Cluster expansion of a lattice gas on the body-centred tetragonal lattice: how to share the energy among clusters

The infinite body-centred tetragonal lattice consists of the integer points (x, y, z) with all three coordinates even or all odd, with metric R² = x² + y² + 3z². Each site has an occupation n = 0 or 1, and H = Σ V nᵢnⱼ + Σ W nᵢnⱼnₖ − Σ μ nᵢ, counting each pair once, with couplings labelled by symmetry class. W₁ acts on every image of the triangle (0,0,0), (2,0,0), (1,1,1) (8 per site). W₂ acts on every image of the right triangle (0,0,0), (2,0,0), (0,2,0) (4 per site).

class | R² | example | pairs per site
1 | 4 | (0,0,0) to (2,0,0) | 2
2 | 5 | (0,0,0) to (1,1,1) | 4

Bound the ground-state energy per site, E₀, for (V₁, V₂, W₁, W₂, μ) = (3, 1, 1, −1, 8), (4, 1, 1, 1, 34) and (−3, 2, 1, 1, 22).

With spatial averages θ = ⟨n⟩, P = ⟨nᵢnⱼ⟩ and T = ⟨nᵢnⱼnₖ⟩, the energy per site is E = 2V₁P₁ + 4V₂P₂ + 8W₁T₁ + 4W₂T₂ − μθ. If a cluster's energy ε averages to E over its symmetry images, then E₀ ≥ min ε. Equal shares divide each coefficient by the number of such terms in the cluster. Optimized shares, from a linear program, move weight between terms that are congruent under the lattice's symmetries. Consistent marginals also allow differences of congruent products that are not in H, which average to zero too. Every bound is checked exactly on all states. The clusters need not be nested, and a site's letter also stands for its value.

sites | cluster | terms in θ, P₁, P₂, T₁, T₂ | states up to symmetry
6 | a (1,1,−1), b (0,0,0), c (2,0,0), d (0,2,0), e (2,2,0), f (1,1,1) | 6, 4, 8, 8, 4 | 18
9 | a (0,−2,0), b (−2,0,0), c (0,0,0), d (2,0,0), e (0,2,0), f (−1,−1,1), g (1,−1,1), k (−1,1,1), l (1,1,1) | 9, 8, 12, 16, 8 | 102
10 | a (0,−2,0), b (−2,0,0), c (0,0,0), d (2,0,0), e (0,2,0), f (−1,−1,1), g (1,−1,1), k (−1,1,1), l (1,1,1), m (0,0,2) | 10, 8, 16, 20, 8 | 204
13 | a (0,0,0), b (2,0,0), c (0,2,0), d (2,2,0), e (1,−1,1), f (−1,1,1), g (1,1,1), k (3,1,1), l (1,3,1), m (0,0,2), o (2,0,2), p (0,2,2), r (2,2,2) | 13, 12, 24, 32, 12 | 708

The 6-site cluster can be checked by hand. The table below lists its states up to symmetry, with their sums of the terms in θ, P₁, P₂, T₁, T₂, and their energies.
For (3, 1, 1, −1, 8), equal shares for (θ, P₁, P₂, T₁, T₂) are (−4/3, 3/2, 1/2, 1, −1), which gives ε₁ ≥ −10/3.
For (4, 1, 1, 1, 34), equal shares are (−17/3, 2, 1/2, 1, 1), which gives ε₂ ≥ −62/3. Adding (10/3)(a + f) − (5/3)(b + c + d + e), which averages to 0, gives ε₂′ ≥ −52/3.
For (−3, 2, 1, 1, 22), equal shares are (−11/3, −3/2, 1, 1, 1), which gives ε₃ ≥ −50/3. Adding −2(a + f) + (b + c + d + e), which averages to 0, gives ε₃′ ≥ −38/3.

abcdef | sums of its terms | 6ε₁ | 6ε₂ | 6ε₂′ | 6ε₃ | 6ε₃′
000000 | 0, 0, 0, 0, 0 | 0 | 0 | 0 | 0 | 0
000001 | 1, 0, 0, 0, 0 | −8 | −34 | −14 | −22 | −34
000010 | 1, 0, 0, 0, 0 | −8 | −34 | −44 | −22 | −16
000011 | 2, 0, 1, 0, 0 | −13 | −65 | −55 | −38 | −44
000110 | 2, 1, 0, 0, 0 | −7 | −56 | −76 | −53 | −41
000111 | 3, 1, 2, 1, 0 | −3 | −78 | −78 | −57 | −57
001100 | 2, 0, 0, 0, 0 | −16 | −68 | −88 | −44 | −32
001101 | 3, 0, 2, 0, 0 | −18 | −96 | −96 | −54 | −54
001110 | 3, 2, 0, 0, 1 | −12 | −72 | −102 | −78 | −60
001111 | 4, 2, 3, 2, 1 | 1 | −85 | −95 | −70 | −64
011110 | 4, 4, 0, 0, 4 | −20 | −64 | −104 | −100 | −76
011111 | 5, 4, 4, 4, 4 | 8 | −62 | −82 | −74 | −62
100001 | 2, 0, 0, 0, 0 | −16 | −68 | −28 | −44 | −68
100011 | 3, 0, 2, 0, 0 | −18 | −96 | −66 | −54 | −72
100111 | 4, 1, 4, 2, 0 | 1 | −100 | −80 | −61 | −73
101101 | 4, 0, 4, 0, 0 | −20 | −124 | −104 | −64 | −76
101111 | 5, 2, 6, 4, 1 | 14 | −98 | −88 | −62 | −68
111111 | 6, 4, 8, 8, 4 | 36 | −60 | −60 | −48 | −48

For (3, 1, 1, −1, 8), take particles only where x − y ≡ 0 mod 4 (2-site cell, space group Cmmm). Its moments (θ, P₁, P₂, T₁, T₂) are (1/2, 0, 1/4, 0, 0), so E₀ ≤ −3. The table gives a lowest state of each cluster under equal shares, and its lower bounds. Gaps, in brackets, are relative to the ordering energy (a uniformly random configuration’s energy minus this one’s), −1 + 3 = 2. Consistent marginals gain nothing over optimized shares on these clusters. An entry “same” repeats the bound to its left.

sites | lowest state | equal | optimized
6 | 011110 | −10/3 (17%) | same
9 | 110110110 | −4 (50%) | −3
10 | 1101101101 | −41/10 (55%) | −3
13 | 0110110110110 | −140/39 (29%) | −3

So E₀ = −3. On 9 sites equal shares pick 110110110, which, averaged over the cluster's symmetries, gives ⟨cf⟩ = 0 but ⟨af⟩ = 1/2, although these are congruent.

For (4, 1, 1, 1, 34), take vacancies only where x + y + z ≡ 0 mod 3 (3-site cell, space group C2/m). Its moments are (2/3, 1/3, 5/12, 1/6, 1/6), so E₀ ≤ −49/3. Gaps, in brackets, are relative to the ordering energy, −25/2 + 49/3 = 23/6. Consistent marginals gain nothing over optimized shares on these clusters.

sites | lowest state | equal | optimized
6 | 101101 | −62/3 (113%) | −52/3 (26%)
9 | 110110110 | −64/3 (130%) | −49/3
10 | 1101101101 | −223/10 (156%) | −49/3
13 | 0111110110111 | −773/39 (91%) | −49/3

So E₀ = −49/3. On 6 sites equal shares pick 101101, which gives ⟨b⟩ = 1/2 but ⟨a⟩ = 1.

For (−3, 2, 1, 1, 22), take vacancies only where y ≡ 0 mod 3 (3-site cell, space group Immm). Its moments are (2/3, 1/2, 1/3, 1/6, 1/3), so E₀ ≤ −37/3. Gaps, in brackets, are relative to the ordering energy, −9 + 37/3 = 10/3. Consistent marginals gain nothing over optimized shares on these clusters.

sites | lowest state | equal | optimized
6 | 011110 | −50/3 (130%) | −38/3 (10%)
9 | 110111111 | −119/9 (27%) | −37/3
10 | 1111100001 | −71/5 (56%) | −37/3
13 | 1111000001111 | −580/39 (76%) | −37/3

So E₀ = −37/3.

The linear programs for the two largest clusters took 0.09 s on 10 sites and 0.3 s on 13 sites.